Raising a lower bound a few Pauli strings at a time: 4 electrons in 4 orbitals of vinylborane with its C1–H4 and C1–H5 bonds stretched to 2.20 Å

Vinylborane (C₂H₅B, SMILES C=CB, with its heavy atoms numbered from the left), with its C1–H4 and C1–H5 bonds stretched from 1.08 to 2.20 Å. We keep 4 electrons in 4 atom-centred combinations of RHF/cc-pVDZ orbitals, and freeze the other 18. They are 1 = sp(C1), 2 = p(C1), 3 = s(H4), 4 = s(H5).

Let a_p and b_p remove an up and a down electron from orbital p, and E_pq = a_p†a_q + b_p†b_q. Then H = Σ h_pq E_pq + ½ Σ (pq|rs) (E_pq E_rs − δ_qr E_ps) is defined by these rounded integrals, with h_pq = h_qp and (pq|rs) = (qp|rs) = (rs|pq). Any others are set to zero. That can drop small repulsion integrals, apart from their mean field, which we add to h. With that and the rounding, this H is only a model of the active space. Energies are in millihartree.
h11 = −1701, h22 = −1346, h33 = −1136, h44 = −1140, h12 = −4, h13 = −60, h14 = −59, h23 = 49, h24 = −49, h34 = −12
(11|11) = 671, (11|22) = 559, (11|33) = 267, (11|44) = 265, (22|22) = 600, (22|33) = 251, (22|44) = 252, (33|33) = 623, (33|44) = 145, (44|44) = 622
(12|12) = 90, (13|13) = 3, (14|14) = 3, (23|23) = 5, (24|24) = 5
(11|13) = −10, (11|14) = −9, (11|23) = 12, (11|24) = −13, (22|13) = −4, (22|14) = −3, (22|23) = 18, (22|24) = −19, (33|12) = −39, (33|13) = −11, (33|24) = −4, (33|34) = 6, (44|12) = 40, (44|14) = −11, (44|23) = 4, (44|34) = 6
(12|23) = 7, (12|24) = 7

Number the spin orbitals so that c_p = a_p and c_(p+4) = b_p. The Jordan–Wigner transformation gives each a qubit, with c_j = Z_1⋯Z_(j−1)(X_j + iY_j)/2, so that its occupation is (1 − Z_j)/2. Then H is the average of this sum and its image under the exchange of up and down, j ↔ j + 4:
−3008 + 322.5 Z1 + 34 Z2 + 165.5 Z3 + 171 Z4 − 3 Y1Y2 − 3 X1X2 + 74 Y2Y3 + 74 X2X3 − 6 Y3Y4 − 6 X3X4 + 234.5 Z1Z2 + 132 Z1Z3 + 131 Z1Z4 + 167.75 Z1Z5 + 279.5 Z1Z6 + 133.5 Z1Z7 + 132.5 Z1Z8 + 5.5 Y1Y3 + 5.5 X1X3 + 123 Z2Z3 + 123.5 Z2Z4 + 150 Z2Z6 + 125.5 Z2Z7 + 126 Z2Z8 + 2 Y2Y4 + 2 X2X4 + 72.5 Z3Z4 + 155.75 Z3Z7 + 72.5 Z3Z8 + 155.5 Z4Z8 − 78 Y1Z2Y3 − 78 X1Z2X3 − 75.5 Y2Z3Y4 − 75.5 X2Z3X4 − 6 Z1Y2Y3 − 6 Z1X2X3 − 6 Z1Y6Y7 − 6 Z1X6X7 + 5 Y1Z3Y4 + 19.5 Y1Y2Z3 − 20 Y1Y2Z4 + 19.5 Y1Y2Z7 − 20 Y1Y2Z8 + 5 X1Z3X4 + 19.5 X1X2Z3 − 20 X1X2Z4 + 19.5 X1X2Z7 − 20 X1X2Z8 − 9 Y2Y3Z6 − 9 X2X3Z6 − 2 Y2Y3Z4 − 2 Y2Y3Z8 − 2 X2X3Z4 − 2 X2X3Z8 − 3 Y3Y4Z7 − 3 X3X4Z7 − 3 Y3Y4Z8 − 3 X3X4Z8 − 75.5 Y1Z2Z3Y4 − 75.5 X1Z2Z3X4 + 6.5 Z1Y2Z3Y4 + 6.5 Z1X2Z3X4 + 5 Y1Z2Y3Z5 + 5 X1Z2X3Z5 + 6.5 Z1Y6Z7Y8 + 6.5 Z1X6Z7X8 + 22.5 Y1Y2Y5Y6 + 45 Y1Y2X5X6 + 3.5 Y1Y2Y6Y7 + 3.5 Y1Y2X6X7 + 2 Y1Z2Y3Z6 + 5.5 Y1Z2Y3Z7 + 22.5 X1X2X5X6 + 3.5 X1X2Y6Y7 + 3.5 X1X2X6X7 + 2 X1Z2X3Z6 + 5.5 X1Z2X3Z7 + 9.5 Y2Z3Y4Z6 + 9.5 X2Z3X4Z6 + 1.25 Y2Y3Y6Y7 + 2.5 Y2Y3X6X7 + 2 Y2Z3Y4Z7 + 1.25 X2X3X6X7 + 2 X2Z3X4Z7 + 4.5 Y1Z2Z3Y4Z5 + 4.5 X1Z2Z3X4Z5 + 3.5 Y1Y2Y6Z7Y8 + 3.5 Y1Y2X6Z7X8 + 1.5 Y1Z2Z3Y4Z6 + 5.5 Y1Z2Z3Y4Z8 + 3.5 X1X2Y6Z7Y8 + 3.5 X1X2X6Z7X8 + 1.5 X1Z2Z3X4Z6 + 5.5 X1Z2Z3X4Z8 + 0.75 Y1Z2Y3Y5Z6Y7 + 1.5 Y1Z2Y3X5Z6X7 + 0.75 X1Z2X3X5Z6X7 + 1.25 Y2Z3Y4Y6Z7Y8 + 2.5 Y2Z3Y4X6Z7X8 + 1.25 X2Z3X4X6Z7X8 + 0.75 Y1Z2Z3Y4Y5Z6Z7Y8 + 1.5 Y1Z2Z3Y4X5Z6Z7X8 + 0.75 X1Z2Z3X4X5Z6Z7X8

E₀ is the lowest energy of this finite-basis H for N↑ = 2 up and N↓ = 2 down electrons. ⟨H⟩ is linear in the moments, the expectation values of Pauli strings. As H is real, we can take the state to be real. Then strings with an odd number of Y's have moment zero, and so do those that change N↑ by an odd number. We also average the state over the exchange, so that images have the same moment. Minimizing ⟨H⟩ over all values of the moments that meet a chosen set of necessary conditions is a semidefinite program, and gives a lower bound (the moment or sum-of-squares hierarchy, or bootstrap).

The conditions that we impose are:
- Box bounds: every moment is within ±1.
- The square O†O has ⟨O†O⟩ ≥ 0 for every real combination O of the operators in a chosen basis, so that their moment matrix ⟨A†B⟩ is positive semidefinite. The basis can hold 1 and any string that is quadratic in the fermions: a single Z, or X or Y on each of two qubits with Z's between them, times i if it has one Y. The matrix has two blocks: mixed, for those that change N↑ by one, and same-spin, for the others. A moment enters the program when it first appears in H or in a condition, so a larger basis can bring new unknowns. So we test a candidate on the known part of its matrix, leaving out the operators whose products with it are new moments.
- Sum rules: ⟨(2N↑ − 4)P⟩ = ⟨(2N↓ − 4)P⟩ = 0 for every operator P that the basis can hold, where 2N↑ = 4 − Z1 − Z2 − Z3 − Z4 and 2N↓ = 4 − Z5 − Z6 − Z7 − Z8.

This H is small enough to diagonalize, so we do that first. To make a trial state, we take the main kets of the exact lowest state, and optimize and round their amplitudes. This trial state, which we don't normalize, gives an upper bound. Its kets give the qubits in order, with Z = 1 on 0 and Z = −1 on 1.
ψ = 50|10011010⟩ + 50|10101001⟩ − 26|00111100⟩ − 26|11000011⟩ − 17|10011100⟩ − 17|11001001⟩ + 16|10101100⟩ + 16|11001010⟩ − 16|00111001⟩ − 16|10010011⟩ + 15|00111010⟩ + 15|10100011⟩ + 13|10010110⟩ + 13|01101001⟩ − 12|01011010⟩ − 12|10100101⟩ − 9|01010110⟩ − 9|01100101⟩ − 8|10101010⟩ − 8|10011001⟩ − 7|11001100⟩ + 7|01101100⟩ + 7|01011100⟩ + 7|11000110⟩ + 7|11000101⟩ + 6|00110110⟩ + 6|00110101⟩ + 6|01100011⟩ + 6|01010011⟩ − 5|01101010⟩ − 5|10100110⟩ + 5|01011001⟩ + 5|10010101⟩ − 5|00110011⟩
Its energy is U ≈ −3918.270. By the gap we mean U minus the lower bound, and by a gain or loss a rise or fall of the lower bound. We also use E₀ to judge our progress and decide when to stop.

We start with these operators in the basis:
Block same-spin: all but iY5X6, Y5Y6, iY5Z6X7, Y5Z6Y7, iY5Z6Z7X8, Y5Z6Z7Y8, X5X6, iX5Y6, X5Z6X7, iX5Z6Y7, X5Z6Z7X8, iX5Z6Z7Y8, iY6X7, Y6Y7, iY6Z7X8, Y6Z7Y8, X6X7, iX6Y7, X6Z7X8, iX6Z7Y8, iY7X8, Y7Y8, X7X8 and iX7Y8
The bound is then −4063.6.

At each step we look for single operators or small groups that would rule out the current minimizer, and shortlist them, mainly by cheap estimates that use ψ. We try each candidate by solving again, and keep the one that raises the bound most per operator. Those that we show or work through are picked afterwards: the winner, and a sample that favours large gains and violations. Choices are made before rounding, and ties or very near ties are broken arbitrarily. Gains, losses and computed bounds follow from the rounded gaps, so a very small gain or loss shows as zero. Moments, matrix entries, weights and other diagnostics are each rounded from unrounded values, so they can disagree in the last digits, or show as zero when small. Numbers are computed in floating point unless they are called proved. Proved bounds are rounded outwards, and the windows between them come from the printed numbers. By the minimizer we mean the optimal moments, taken near their analytic centre if they aren't unique.

In tables, O combines the new operators, and perhaps some already in the basis, so that its square has a negative average at the minimizer.

Steps 1 to 3, showing only what we keep:
step | gap | add | O | ⟨O†O⟩ | in ψ | gain
1 | 145.3 | Y5Y6 | Y5Y6 + 0.7 X2Z3X4 + 0.6 Y2Y3 + 0.5 Y1Y2 | −1.7 | 1.8 | 63.4
2 | 81.9 | X5X6 | X5X6 + 0.7 Y2Y3 + 0.6 X2Z3X4 + 0.5 X1X2 | −1.6 | 1.8 | 33.9
3 | 48.0 | Y6Z7Y8 | Y6Z7Y8 + 0.7 Y2Z3Y4 + 0.7 X2Z3X4 − 0.6 | −1.4 | 2.1 | 4.6

The dual solution is a certificate: it writes ⟨H⟩ as the bound plus nonnegative terms, such as weighted squares. A term's slack is its value in ψ, so the slacks add up to the gap and show where the bound, or ψ, falls short. In a tight certificate, an operator's square can therefore have a large weight only if the operator nearly annihilates ψ. A certificate's split into squares isn't unique, so squares that we quote in different places can come from different splits.

Step 4. The gap is 43.4. We try 25 candidates, and show 8.
Terms with most slack, taking at most one from each block: the square of Z2 + 0.59 Z6 + 0.44 Z4 − 0.87 + … with weight 32 has 12; 2.5(1 + ⟨Y2Y3X6X7⟩) has 3.1.
(a) The minimizer has ⟨Y2Y3Y6Y7⟩ = −1 (0.24 in ψ; coefficient 1.25 in ⟨H⟩, counting every term with this moment), ⟨Y2Y3X6X7⟩ = −1 (0.24 in ψ; coefficient 2.5 in ⟨H⟩), ⟨Y2Y3⟩ = −0.42, ⟨X2X3⟩ = −0.42 and ⟨Z2Z3⟩ = −0.24. For O = Y6Y7 + 0.7 Y2Y3 + 0.7 X2X3 + 0.6,
⟨O†O⟩ = 2.34 + 1.4⟨Y2Y3Y6Y7⟩ + 1.4⟨Y2Y3X6X7⟩ + 2.04⟨Y2Y3⟩ − 0.98⟨Z2Z3⟩ + 0.84⟨X2X3⟩ = 2.34 − 1.40 − 1.40 − 0.86 + 0.24 − 0.35 = −1.43, against 2.0 in ψ.
Adding Y6Y7 would bring in 7 new moments. It gains 4.1.
(b) The minimizer has ⟨X2X3X6X7⟩ = −1 (0.24 in ψ; coefficient 1.25 in ⟨H⟩). For O = X6X7 + 0.7 Y2Y3 + 0.7 X2X3,
⟨O†O⟩ = 1.98 + 1.4⟨Y2Y3X6X7⟩ + 1.4⟨X2X3X6X7⟩ − 0.98⟨Z2Z3⟩ = 1.98 − 1.40 − 1.40 + 0.24 = −0.58, against 2.9 in ψ.
Adding X6X7 would bring in 7 new moments. It gains 4.1.
Gains from other candidates: Y5Z6Y7 → 2.7; Y5Z6Y7 and X5Z6X7 → 3.8; Y5Z6Z7Y8 → 2.7; X5Z6X7 → 2.6; iX5Z6Y7 → 0.0; Y2Z3Z4Z5Y6, iX3Z4Z5Y6 and X3Z4Z5Z6X7 → 0.9.
We keep Y6Y7.

Step 5. The gap is 39.3. We try 24 candidates.
The off-diagonal moments that lower the minimizer's energy most, relative to ψ, are ⟨Y1Y2X5X6⟩ = −0.39 (−0.24 in ψ; coefficient 45 in ⟨H⟩), ⟨X1X2X5X6⟩ = −0.39 (−0.24 in ψ; coefficient 22.5 in ⟨H⟩) and ⟨Y1Y2Y5Y6⟩ = −0.33 (−0.24 in ψ; coefficient 22.5 in ⟨H⟩).
As a check, we then solve for each operator not yet in block same-spin, with these gains: iY5X6 → 0.3; iY5Z6X7 → 0.0; Y5Z6Y7 → 2.7; iY5Z6Z7X8 → 0.0; Y5Z6Z7Y8 → 2.7; iX5Y6 → 0.0; X5Z6X7 → 3.0; iX5Z6Y7 → 0.0; X5Z6Z7X8 → 3.0; iX5Z6Z7Y8 → 0.0; iY6X7 → 0.1; iY6Z7X8 → 0.1; X6X7 → 1.9; iX6Y7 → 0.3; X6Z7X8 → 1.9; iX6Z7Y8 → 0.3; iY7X8 → 0.0; Y7Y8 → 0.8; X7X8 → 0.8; iX7Y8 → 0.0.
The best of these is also the best of our candidates. We keep X5Z6X7.

Step 6. The gap is 36.3. We try 24 candidates, and show 6.
The minimizer has ⟨X2X3X6X7⟩ = −1 (0.24 in ψ; coefficient 1.25 in ⟨H⟩) and ⟨X2X3⟩ = −0.41. For O = X2X3 + X6X7 + 0.7,
⟨O†O⟩ = 2.49 + 2⟨X2X3X6X7⟩ + 2.8⟨X2X3⟩ = 2.49 − 2.00 − 1.15 = −0.66, against 1.8 in ψ.
Adding X6X7 would bring in 6 new moments. It gains 1.8.
Other candidates:
add | O | ⟨O†O⟩ | in ψ | gain
Y5Z6Y7 | Y1Z2Y3 + Y5Z6Y7 − 0.7 | −0.66 | 1.8 | 1.1
Y5Z6Z7Y8 | Y5Z6Z7Y8 + 0.7 Y1Z2Z3Y4 + 0.7 X1Z2Z3X4 − 0.6 | −1.4 | 2.0 | 2.8
X5Z6Z7X8 | X5Z6Z7X8 + 0.7 Y1Z2Z3Y4 + 0.7 X1Z2Z3X4 − 0.6 | −1.4 | 2.0 | 2.6
X6Z7X8 | X2Z3X4 + X6Z7X8 − 0.7 | −0.70 | 1.8 | 1.9
Y1Z2Z3Z4Y5, iY1Z2Z3Z4Z5Z6Z7X8, iX4Y5 | iY1Z2Z3Z4Z5Z6Z7X8 + iX4Y5 + 0.6 Y1Z2Z3Z4Y5 | −0.60 | 1.8 | 0.5
We keep Y5Z6Z7Y8. The new certificate has Y5Z6Z7Y8 in the square of Z4 + 0.68 Z8 − 0.4 iX2Z3Y4 + 0.2 Y5Z6Z7Y8 + …, with weight 22.

Step 7. The gap is 33.5. We try 24 candidates, and show 5.
The minimizer has ⟨X2Z3X4X6Z7X8⟩ = −1 (0.26 in ψ; coefficient 1.25 in ⟨H⟩) and ⟨X2Z3X4⟩ = 0.42. For O = X2Z3X4 + X6Z7X8 − 0.7,
⟨O†O⟩ = 2.49 + 2⟨X2Z3X4X6Z7X8⟩ − 2.8⟨X2Z3X4⟩ = 2.49 − 2.00 − 1.18 = −0.69, against 1.8 in ψ.
Adding X6Z7X8 would bring in 5 new moments. It gains 2.0.
Other candidates:
add | O | ⟨O†O⟩ | in ψ | gain
Y5Z6Y7 | Y1Z2Y3 + Y5Z6Y7 − 0.6 | −0.63 | 1.8 | 1.0
X6X7 | X2X3 + X6X7 + 0.7 | −0.67 | 1.8 | 1.8
iX2Z3Z4Z5Y6, X2Z3Z4Z5Z6X7, Y3Z4Z5Y6 | X2Z3Z4Z5Z6X7 − Y3Z4Z5Y6 + 0.7 iX2Z3Z4Z5Y6 | −0.67 | 1.8 | 0.4
iX2Z3Z4Z5Y6, X2Z3Z4Z5Z6Z7X8, iY4Z5Z6Z7X8 | iX2Z3Z4Z5Y6 + iY4Z5Z6Z7X8 − 0.7 X2Z3Z4Z5Z6Z7X8 | −0.69 | 1.8 | 0.4
We keep X6Z7X8.

Step 8. The gap is 31.5. We try 22 candidates, and show 8.
Terms with most slack: the square of Z2 + 0.66 Z6 + 0.63 Z4 − 0.81 + … with weight 27 has 13.
(a) The minimizer has ⟨X2X3X6X7⟩ = −1 (0.24 in ψ; coefficient 1.25 in ⟨H⟩), ⟨Z2Y3Y4⟩ = −0.39, ⟨Y2Z3Y4X6X7⟩ = −0.34 and ⟨Y2Z3Y4Y6Z7Y8⟩ = −0.02. For O = X2X3 + X6X7 + 0.5 Y2Z3Y4 + 0.5 Y6Z7Y8,
⟨O†O⟩ = 2.5 + 2⟨X2X3X6X7⟩ + 2⟨Z2Y3Y4⟩ + 2⟨Y2Z3Y4X6X7⟩ + 0.5⟨Y2Z3Y4Y6Z7Y8⟩ = 2.50 − 2.00 − 0.78 − 0.68 − 0.01 = −0.97, against 2.0 in ψ.
Adding X6X7 would bring in 4 new moments. It gains 1.8.
(b) The minimizer has ⟨X2X3⟩ = −0.41. For O = X2Z3Z4Z5Z6X7 − Y3Z4Z5Y6 + 0.7 iY3Z4Z5Z6X7,
⟨O†O⟩ = 2.49 + 2⟨X2X3X6X7⟩ + 2.8⟨X2X3⟩ = 2.49 − 2.00 − 1.15 = −0.66, against 1.8 in ψ.
Adding X2Z3Z4Z5Z6X7, Y3Z4Z5Y6 and iY3Z4Z5Z6X7 gains 0.4.
Gains from other candidates: Y5Z6Y7 → 1.0; iY5Z6Z7X8 → 0.1; X5Z6Z7X8 → 1.1; Y7Y8 → 0.7; iX2Z3Z4Z5Y6, X2Z3Z4Z5Z6X7 and Y3Z4Z5Y6 → 0.4; iX2Z3Z4Z5Y6, Y3Z4Z5Y6 and iY3Z4Z5Z6X7 → 0.4.
We keep X6X7.

Step 9. The gap is 29.65. We try 22 candidates, and show 5.
Gains from some candidates: Y5Z6Y7 → 1.08; iX5Y6 → 0.11; X5Z6Z7X8 → 1.11; iY1Z2Z3Z4X5, Y1Z2Z3Z4Z5Z6Y7 and iX3Z4Z5Z6Y7 → 0.26; iX1Z2Z3Z4Y5, Y4Y5 and iY4Z5Z6Z7X8 → 0.24.
A larger group can help where its members can't. So when progress is slow, we may also add many of a block's operators at once, and repeatedly drop those that the certificate needs least. Of the groups along the way that are small enough for one step (never over 14) and keep over 15% of the gain that the pruning starts with, we take the one that gains most per operator. Blocks that lack fewer than four operators are left out. A dash means that the operators added gain too little to be worth pruning, or that pruning left no such group. In block mixed the pruning starts from only 40 of the missing operators.
block | missing operators | gain from all | group left by pruning | its gain | per operator
same-spin | 16 | 2.95 | iY5X6, iY5Z6X7, Y5Z6Y7, iY5Z6Z7X8, iX5Y6, iX5Z6Y7, X5Z6Z7X8, iX5Z6Z7Y8, iY6X7, iY6Z7X8, iX6Y7, iX6Z7Y8 | 2.95 | 0.25
mixed | 64 | 22.96 | iY1Z2Z3Z4X5, Y1Z2Z3Z4Y5, X1Z2Z3Z4X5, iX1Z2Z3Z4Y5 | 6.32 | 1.58
We keep iY1Z2Z3Z4X5, Y1Z2Z3Z4Y5, X1Z2Z3Z4X5 and iX1Z2Z3Z4Y5.

Step 10. The gap is 23.33. We try 30 candidates, and show 11.
(a) The minimizer has ⟨X1Z2Z3X4X5Z6Z7X8⟩ = −1 (0.23 in ψ; coefficient 0.75 in ⟨H⟩) and ⟨X1Z2Z3X4⟩ = 0.43. For O = X1Z2Z3X4 + X5Z6Z7X8 − 0.7,
⟨O†O⟩ = 2.49 + 2⟨X1Z2Z3X4X5Z6Z7X8⟩ − 2.8⟨X1Z2Z3X4⟩ = 2.49 − 2.00 − 1.20 = −0.71, against 1.8 in ψ.
Adding X5Z6Z7X8 would bring in the new moments ⟨X1Z2Z3X4Y5Z6Y7⟩, ⟨X1Z2Z3X4Y7Y8⟩ and ⟨X1Z2Z3X4X7X8⟩. It gains 1.41.
(b) The minimizer has ⟨Y1Z2Y3Y5Z6Y7⟩ = −1 (0.25 in ψ; coefficient 0.75 in ⟨H⟩) and ⟨Y1Z2Y3⟩ = 0.44. For O = iY1Z2Z3Z4X5 + Y1Z2Z3Z4Z5Z6Y7 − X3Z4X5 + iX3Z4Z5Z6Y7,
⟨O†O⟩ = 4 − 8⟨Y1Z2Y3⟩ + 4⟨Y1Z2Y3Y5Z6Y7⟩ = 4.00 − 3.52 − 4.00 = −3.52, against 1.6 in ψ.
Adding Y1Z2Z3Z4Z5Z6Y7, X3Z4X5 and iX3Z4Z5Z6Y7 would bring in the new moment ⟨X1Z2Y3X5Z6Y7⟩. They gain 0.67, and separately they gain 0.00, 0.00 and 0.24.
Gains from other candidates: iY5Z6X7 → 0.01; Y5Z6Y7 → 1.38; iY5Z6Z7X8 → 0.02; iX5Z6Y7 → 0.02; iY6Z7X8 → 0.05; iX6Z7Y8 → 0.04; Y7Y8 → 0.42; iX3Z4Z5Z6Y7 → 0.24; iY4Z5Z6Z7X8 → 0.24.
We keep X5Z6Z7X8. The new certificate has X5Z6Z7X8 in the square of Z4 + 0.77 Z8 + 0.39 iY2Z3X4 + 0.2 X5Z6Z7X8 + …, with weight 28.

Step 11. The gap is 21.92. We try 31 candidates, and show 4.
Terms with most slack: the square of X1X2 + 0.94 Y1Y2 − 0.77 iY1X2 + 0.71 iX1Y2 + … with weight 25 has 6; the square of iY1Z2Z3Z4X5 + Y1Z2Z3Z4Y5 − X1Z2Z3Z4X5 + iX1Z2Z3Z4Y5 with weight 8.5 has 5.
Off the diagonal, the energy is lowered most by ⟨X1X2X5X6⟩ = −0.48 (−0.24 in ψ; coefficient 22.5 in ⟨H⟩), ⟨Y1Y2Y5Y6⟩ = −0.47 (−0.24 in ψ; coefficient 22.5 in ⟨H⟩) and ⟨Y1Y2X5X6⟩ = −0.30 (−0.24 in ψ; coefficient 45 in ⟨H⟩).
add | O | ⟨O†O⟩ | in ψ | gain
Y5Z6Y7 | Y1Z2Y3 + 0.9 Y5Z6Y7 + 0.4 iX1Z2Y3 − 0.6 | −0.90 | 1.3 | 1.53
Y1Z2Z3Z4Z5Z6Y7, Y1Z2Z3Z4Z5Z6Z7Y8, iX3Z4Z5Z6Y7 | iY1Z2Z3Z4X5 + 0.9 iX3Z4Z5Z6Y7 + 0.6 Y1Z2Z3Z4Z5Z6Y7 + 0.3 Y1Z2Z3Z4Z5Z6Z7Y8 | −0.80 | 1.5 | 0.52
Y1Z2Z3Z4Z5Z6Y7, X3Z4X5, iX3Z4Z5Z6Y7 | iY1Z2Z3Z4X5 + Y1Z2Z3Z4Z5Z6Y7 − X3Z4X5 + iX3Z4Z5Z6Y7 | −3.5 | 1.6 | 0.67
X3Z4X5, iX3Z4Z5Z6Y7 | iY1Z2Z3Z4X5 + iX3Z4Z5Z6Y7 − 0.7 X3Z4X5 | −0.74 | 1.8 | 0.43
We keep Y5Z6Y7. The new certificate has Y5Z6Y7 in the square of Z3 + 0.74 Z7 − 0.38 iY2X3 + 0.19 Y5Z6Y7 + …, with weight 29.

Step 12. The gap is 20.39. We try 50 candidates, and show 7.
Gains from some candidates: iY5Z6Z7X8, iY6X7 and iX6Y7 → 0.08; iX5Z6Y7, iY6X7 and iX6Y7 → 0.08; iX5Z6Z7Y8 and iY6Z7X8 → 0.03; iY6X7, iY6Z7X8 and iX6Z7Y8 → 0.07; Y7Y8 → 0.08; X7X8 → 0.08; iY3Z4X5 and X3Z4X5 → 0.06.
We again add many operators at once and prune them. In block mixed the pruning starts from only 40 of the missing operators.
block | missing operators | gain from all | group left by pruning | its gain | per operator
same-spin | 14 | 0.10 | – | – | –
mixed | 60 | 13.80 | iY1Z2Z3Z4Z5X6, iY1Z2Z3Z4Z5Z6Z7X8, iX1Z2Z3Z4Z5Y6, X1Z2Z3Z4Z5Z6X7, iY2Z3Z4X5, iY2Z3Z4Z5X6, Y2Z3Z4Z5Y6, iX2Z3Z4Y5, X2Z3Z4Z5X6, iX2Z3Z4Z5Y6, Y3Z4Y5, Y4Z5Z6Z7Y8, iX4Y5, X4Z5Z6Z7X8 | 1.71 | 0.12
We keep iY1Z2Z3Z4Z5X6, iY1Z2Z3Z4Z5Z6Z7X8, iX1Z2Z3Z4Z5Y6, X1Z2Z3Z4Z5Z6X7, iY2Z3Z4X5, iY2Z3Z4Z5X6, Y2Z3Z4Z5Y6, iX2Z3Z4Y5, X2Z3Z4Z5X6, iX2Z3Z4Z5Y6, Y3Z4Y5, Y4Z5Z6Z7Y8, iX4Y5 and X4Z5Z6Z7X8.

Step 13. The gap is 18.68. We try 30 candidates, and show 3.
add | O | ⟨O†O⟩ | in ψ | gain
iX5Y6 | (no short one found with round coefficients and a sizeable violation) | – | – | 4.16
iY2Z3Z4Z5Z6Z7X8, iX4Z5Y6 | X4Z5Z6Z7X8 − 0.7 iY2Z3Z4Z5Z6Z7X8 − 0.7 iX4Z5Y6 − 0.6 Y2Z3Z4Z5Y6 − 0.6 Y4Z5Z6Z7Y8 | −0.34 | 0.37 | 2.54
Y2Z3Z4Z5Z6Z7Y8 | iY2Z3Z4Z5X6 − 0.9 Y2Z3Z4Z5Y6 + 0.8 X2Z3Z4Z5X6 + 0.8 iX2Z3Z4Z5Y6 + 0.3 iX1Z2Z3Z4Y5 + 0.2 Y2Z3Z4Z5Z6Z7Y8 | −0.020 | 0.36 | 0.22
We keep iX5Y6.

Step 14. The gap is 14.52. We try 31 candidates, and show 4.
Terms with most slack: the square of X1X2 + 0.89 Y1Y2 − 0.76 iY1X2 + 0.71 iX1Y2 + … with weight 14 has 3.1; the square of Y1Z2Z3Z4Y5 + 0.91 iX1Z2Z3Z4Y5 − 0.87 X1Z2Z3Z4X5 + 0.86 iY1Z2Z3Z4X5 + … with weight 8.0 has 2.1.
Off the diagonal, the energy is lowered most by ⟨X1X2X5X6⟩ = −0.35 (−0.24 in ψ; coefficient 22.5 in ⟨H⟩), ⟨Y1Y2Y5Y6⟩ = −0.35 (−0.24 in ψ; coefficient 22.5 in ⟨H⟩), ⟨Y1Z2Y3⟩ = 0.452 (0.422 in ψ; coefficient −78 in ⟨H⟩) and ⟨X1Z2X3⟩ = 0.452 (0.422 in ψ; coefficient −78 in ⟨H⟩).
add | O | ⟨O†O⟩ | in ψ | gain
iY2Z3Z4Z5Z6Z7X8 | X4Z5Z6Z7X8 − 0.7 Y4Z5Z6Z7Y8 − 0.5 iY1Z2Z3Z4Z5Z6Z7X8 − 0.5 iX4Y5 − 0.4 Y1Z2Z3Z4Y5 − 0.4 iY2Z3Z4Z5Z6Z7X8 | −0.11 | 0.21 | 1.31
Y4Z5Y6 | iY1Z2Z3Z4X5 + 0.9 Y1Z2Z3Z4Y5 − 0.9 X1Z2Z3Z4X5 + 0.9 iX1Z2Z3Z4Y5 + 0.66 iX2Z3Z4Z5Y6 + 0.3 Y4Z5Y6 | −0.010 | 0.33 | 0.25
iX4Z5Y6 | X4Z5Z6Z7X8 − 0.7 Y4Z5Z6Z7Y8 − 0.5 iY1Z2Z3Z4Z5Z6Z7X8 − 0.5 iX4Y5 − 0.4 Y1Z2Z3Z4Y5 − 0.4 iX4Z5Y6 | −0.11 | 0.21 | 1.46
iX4Z5Z6Y7 | X4Z5Z6Z7X8 − 0.7 Y4Z5Z6Z7Y8 − 0.6 iY1Z2Z3Z4Z5Z6Z7X8 − 0.6 iX4Y5 − 0.4 Y1Z2Z3Z4Y5 + 0.3 iX4Z5Z6Y7 | −0.036 | 0.28 | 0.09
We keep iX4Z5Y6. The new certificate has iX4Z5Y6 in the square of X4Z5Z6Z7X8 − 0.7 Y4Z5Z6Z7Y8 − 0.57 iX4Z5Y6 − 0.56 iX4Y5 + …, with weight 7.1.

Step 15. The gap is 13.06. We try 30 candidates, and show 5.
add | O | ⟨O†O⟩ | in ψ | gain
iY2Z3Z4Z5Z6Z7X8 | X4Z5Z6Z7X8 − 0.7 Y4Z5Z6Z7Y8 − 0.6 iX4Z5Y6 − 0.5 iY2Z3Z4Z5Z6Z7X8 − 0.4 Y2Z3Z4Z5Y6 − 0.3 iX4Y5 | −0.12 | 0.19 | 0.96
X2Z3Z4Z5Z6X7 | iY1Z2Z3Z4X5 + 0.9 Y1Z2Z3Z4Y5 − 0.9 X1Z2Z3Z4X5 + 0.9 iX1Z2Z3Z4Y5 + 0.7 iX2Z3Z4Z5Y6 + 0.4 X2Z3Z4Z5Z6X7 | −0.093 | 0.36 | 1.05
X2Z3Z4Z5Z6X7, Y3Z4Z5Y6, iY3Z4Z5Z6X7 | Y3Z4Z5Y6 − iY3Z4Z5Z6X7 − 0.9 iX2Z3Z4Z5Y6 − 0.9 X2Z3Z4Z5Z6X7 + 0.5 iX1Z2Z3Z4Z5Y6 + 0.5 X1Z2Z3Z4Z5Z6X7 | −0.38 | 1.7 | 1.83
Y3Z4Z5Y6 | iY1Z2Z3Z4X5 + 0.9 Y1Z2Z3Z4Y5 − 0.9 X1Z2Z3Z4X5 + 0.9 iX1Z2Z3Z4Y5 + 0.7 iX2Z3Z4Z5Y6 − 0.4 Y3Z4Z5Y6 | −0.093 | 0.36 | 1.01
Y3Z4Z5Y6, iY3Z4Z5Z6X7, X4Z5Z6X7 | iY3Z4Z5Z6X7 + X4Z5Z6X7 + 0.7 Y3Z4Y5 − 0.7 Y3Z4Z5Y6 − 0.7 iX4Y5 + 0.7 iX4Z5Y6 | −0.21 | 1.8 | 1.15
We keep X2Z3Z4Z5Z6X7. The new certificate has X2Z3Z4Z5Z6X7 in the square of iX1Z2Z3Z4Y5 + 0.66 iY1Z2Z3Z4X5 − 0.65 X1Z2Z3Z4X5 + 0.34 X2Z3Z4Z5Z6X7 + …, with weight 10.

Step 16. The gap is 12.01. We try 31 candidates, and show 2.
add | O | ⟨O†O⟩ | in ψ | gain
iY2Z3Z4Z5Z6Z7X8 | X4Z5Z6Z7X8 − 0.7 Y4Z5Z6Z7Y8 − 0.6 iX4Z5Y6 − 0.5 iY2Z3Z4Z5Z6Z7X8 − 0.4 Y2Z3Z4Z5Y6 − 0.3 iX4Y5 | −0.12 | 0.19 | 0.98
Y3Z4Z5Y6, iY3Z4Z5Z6X7 | iY3Z4Z5Z6X7 + 0.9 iX2Z3Z4Z5Y6 + 0.9 X2Z3Z4Z5Z6X7 − 0.8 Y3Z4Z5Y6 + 0.4 iX1Z2Z3Z4Y5 − 0.4 X1Z2Z3Z4Z5Z6X7 | −0.17 | 1.5 | 0.78
We keep iY2Z3Z4Z5Z6Z7X8. The new certificate has iY2Z3Z4Z5Z6Z7X8 in the square of X4Z5Z6Z7X8 − 0.76 Y4Z5Z6Z7Y8 − 0.38 iX4Z5Y6 − 0.36 iY2Z3Z4Z5Z6Z7X8 + …, with weight 7.7, and its cross terms with iY2Z3Z4Z5Z6Z7X8 supply 2.1 of the coefficient 2.5 of ⟨Y2Z3Y4X6Z7X8⟩ in ⟨H⟩.

Step 17. The gap is 11.03. We try 31 candidates, and show 2.
add | O | ⟨O†O⟩ | in ψ | gain
iY5X6 | (no short one found with round coefficients and a sizeable violation) | – | – | 0.82
Y3Z4Z5Y6, iY3Z4Z5Z6X7, iX3Z4Z5Z6Y7 | iY3Z4Z5Z6X7 + 0.7 iX3Z4Z5Z6Y7 + 0.4 X2Z3Z4Z5Z6X7 − 0.4 Y3Z4Z5Y6 − 0.3 X1Z2Z3Z4Z5Z6X7 + 0.3 Y3Z4Y5 | −0.14 | 0.15 | 1.52
We keep iY5X6.

Step 18. The gap is 10.21. We try 31 candidates.
Off the diagonal, the energy is lowered most by ⟨Y1Y2X5X6⟩ = −0.29 (−0.24 in ψ; coefficient 45 in ⟨H⟩), ⟨Y1Y2Y5Y6⟩ = −0.31 (−0.24 in ψ; coefficient 22.5 in ⟨H⟩), ⟨X1X2X5X6⟩ = −0.28 (−0.24 in ψ; coefficient 22.5 in ⟨H⟩) and ⟨Y1Z2Y3⟩ = 0.436 (0.422 in ψ; coefficient −78 in ⟨H⟩).
As a check, we then solve for each operator not yet in block mixed, with these gains: Y1Z2Z3Z4Z5Y6 → 0.18; iY1Z2Z3Z4Z5Z6X7 → 0.55; Y1Z2Z3Z4Z5Z6Y7 → 0.03; Y1Z2Z3Z4Z5Z6Z7Y8 → 0.07; X1Z2Z3Z4Z5X6 → 0.11; iX1Z2Z3Z4Z5Z6Y7 → 0.23; X1Z2Z3Z4Z5Z6Z7X8 → 0.13; iX1Z2Z3Z4Z5Z6Z7Y8 → 0.00; Y2Z3Z4Y5 → 0.19; iY2Z3Z4Z5Z6X7 → 0.48; Y2Z3Z4Z5Z6Y7 → 0.12; Y2Z3Z4Z5Z6Z7Y8 → 0.11; X2Z3Z4X5 → 0.12; iX2Z3Z4Z5Z6Y7 → 0.17; X2Z3Z4Z5Z6Z7X8 → 0.17; iX2Z3Z4Z5Z6Z7Y8 → 0.00; iY3Z4X5 → 0.58; iY3Z4Z5X6 → 0.68; Y3Z4Z5Y6 → 0.71; iY3Z4Z5Z6X7 → 0.06; Y3Z4Z5Z6Y7 → 0.00; iY3Z4Z5Z6Z7X8 → 0.07; Y3Z4Z5Z6Z7Y8 → 0.01; X3Z4X5 → 0.02; iX3Z4Y5 → 0.32; X3Z4Z5X6 → 0.14; iX3Z4Z5Y6 → 0.29; X3Z4Z5Z6X7 → 0.00; iX3Z4Z5Z6Y7 → 0.00; X3Z4Z5Z6Z7X8 → 0.00; iX3Z4Z5Z6Z7Y8 → 0.00; iY4X5 → 0.01; Y4Y5 → 0.04; iY4Z5X6 → 0.00; Y4Z5Y6 → 0.10; iY4Z5Z6X7 → 0.00; Y4Z5Z6Y7 → 0.00; iY4Z5Z6Z7X8 → 0.00; X4X5 → 0.11; X4Z5X6 → 0.10; X4Z5Z6X7 → 0.00; iX4Z5Z6Y7 → 0.02; iX4Z5Z6Z7Y8 → 0.00.
The best of these is also the best of our candidates. We keep Y3Z4Z5Y6.

With 34 operators added, the bound is −3927.77 and the gap is 9.50. We stop here to keep the program small.

Gains from completing one block: same-spin → 0.15; mixed → 5.03.
Putting every allowed operator into the basis would leave a gap of 4.14.

To see which of the first 17 choices still matter, we take each out of the final basis in turn:
operators | gain when added | loss if removed now
Y5Y6 | 63.4 | 4.11
X5X6 | 33.9 | 4.54
Y6Z7Y8 | 4.6 | 2.15
Y6Y7 | 4.1 | 2.04
X5Z6X7 | 3.0 | 0.88
Y5Z6Z7Y8 | 2.8 | 1.33
X6Z7X8 | 2.0 | 2.19
X6X7 | 1.8 | 0.71
iY1Z2Z3Z4X5, Y1Z2Z3Z4Y5, X1Z2Z3Z4X5, iX1Z2Z3Z4Y5 | 6.32 | 9.64
X5Z6Z7X8 | 1.41 | 1.46
Y5Z6Y7 | 1.53 | 1.51
iY1Z2Z3Z4Z5X6, iY1Z2Z3Z4Z5Z6Z7X8, iX1Z2Z3Z4Z5Y6, X1Z2Z3Z4Z5Z6X7, iY2Z3Z4X5, iY2Z3Z4Z5X6, Y2Z3Z4Z5Y6, iX2Z3Z4Y5, X2Z3Z4Z5X6, iX2Z3Z4Z5Y6, Y3Z4Y5, Y4Z5Z6Z7Y8, iX4Y5, X4Z5Z6Z7X8 | 1.71 | 10.89
iX5Y6 | 4.16 | 2.50
iX4Z5Y6 | 1.46 | 0.93
X2Z3Z4Z5Z6X7 | 1.05 | 0.79
iY2Z3Z4Z5Z6Z7X8 | 0.98 | 1.05
iY5X6 | 0.82 | 0.77

A cheaper search takes the candidate with the highest score per operator at each step, without trying the others. Let −v be the lowest eigenvalue that the candidate's block would have at the minimizer, and s the average in ψ of that eigenvector's square. From the same start, each score picks up to 13 operators, and stops sooner if it finds no candidate that fits. These are its picks, and the gap after each:
By the violation v: Y5Y6 → 81.9; X5X6 → 48.0; Y5Z6Z7Y8 → 45.4; X6Z7X8 → 40.4; X5Z6X7 → 37.7; Y6Y7 → 33.5; X6X7 → 31.5; Y5Z6Y7 → 30.5; Y6Z7Y8 → 28.57; X5Z6Z7X8 → 27.41; Y7Y8 → 26.77; X7X8 → 26.70.
By the relative violation v/(v + s): Y5Y6 → 81.9; X5X6 → 48.0; Y5Z6Z7Y8 → 45.4; X6Z7X8 → 40.4; X5Z6X7 → 37.7; Y6Y7 → 33.5; X6X7 → 31.5; Y5Z6Y7 → 30.5; X5Z6Z7X8 → 29.39; Y6Z7Y8 → 27.41; Y7Y8 → 26.77; X7X8 → 26.70.
By their product v²/(v + s): Y5Y6 → 81.9; X5X6 → 48.0; Y5Z6Z7Y8 → 45.4; X6Z7X8 → 40.4; X5Z6X7 → 37.7; Y6Y7 → 33.5; X6X7 → 31.5; Y5Z6Y7 → 30.5; Y6Z7Y8 → 28.57; X5Z6Z7X8 → 27.41; Y7Y8 → 26.77; X7X8 → 26.70.
The search above, which also added many operators at once and pruned them, left 21.92 after 13 operators.

The sum-of-squares certificate for the conditions that we chose, rounded to rational numbers and verified in exact arithmetic, proves E₀ ≥ −3927.78. These are some of its main squares:
weight | operator | slack
125 | Z3 + 0.65 Z7 + 0.32 iY1Z2X3 − 0.28 iY2X3 + … | 1.5
109 | Z4 + 0.65 Z8 − 0.28 iX1Z2Z3Y4 + 0.27 iY1Z2Z3X4 + … | 1.4
18 | X1X2 + 0.77 Y1Y2 + 0.72 iX1Y2 − 0.64 iY1X2 + … | 1.1
9.4 | iX1Z2Z3Z4Y5 + 0.84 iY1Z2Z3Z4X5 − 0.76 X1Z2Z3Z4X5 + 0.64 Y1Z2Z3Z4Y5 + … | 1.2
5.5 | Z2 − 0.75 Z7 − 0.68 Z8 − 0.44 X5Z6X7 + … | 1.1
4.8 | Y2Z3Z4Z5Y6 − 0.87 iX2Z3Z4Z5Y6 − 0.84 X2Z3Z4Z5X6 − 0.74 iY2Z3Z4Z5X6 + … | 1.2

With the trial state, we have proved −3927.78 ≤ E₀ ≤ −3918.26, a window of 9.52. Our earlier diagonalization gave E₀ ≈ −3919.15, so the lower bound is off by 8.63 and the upper by 0.89.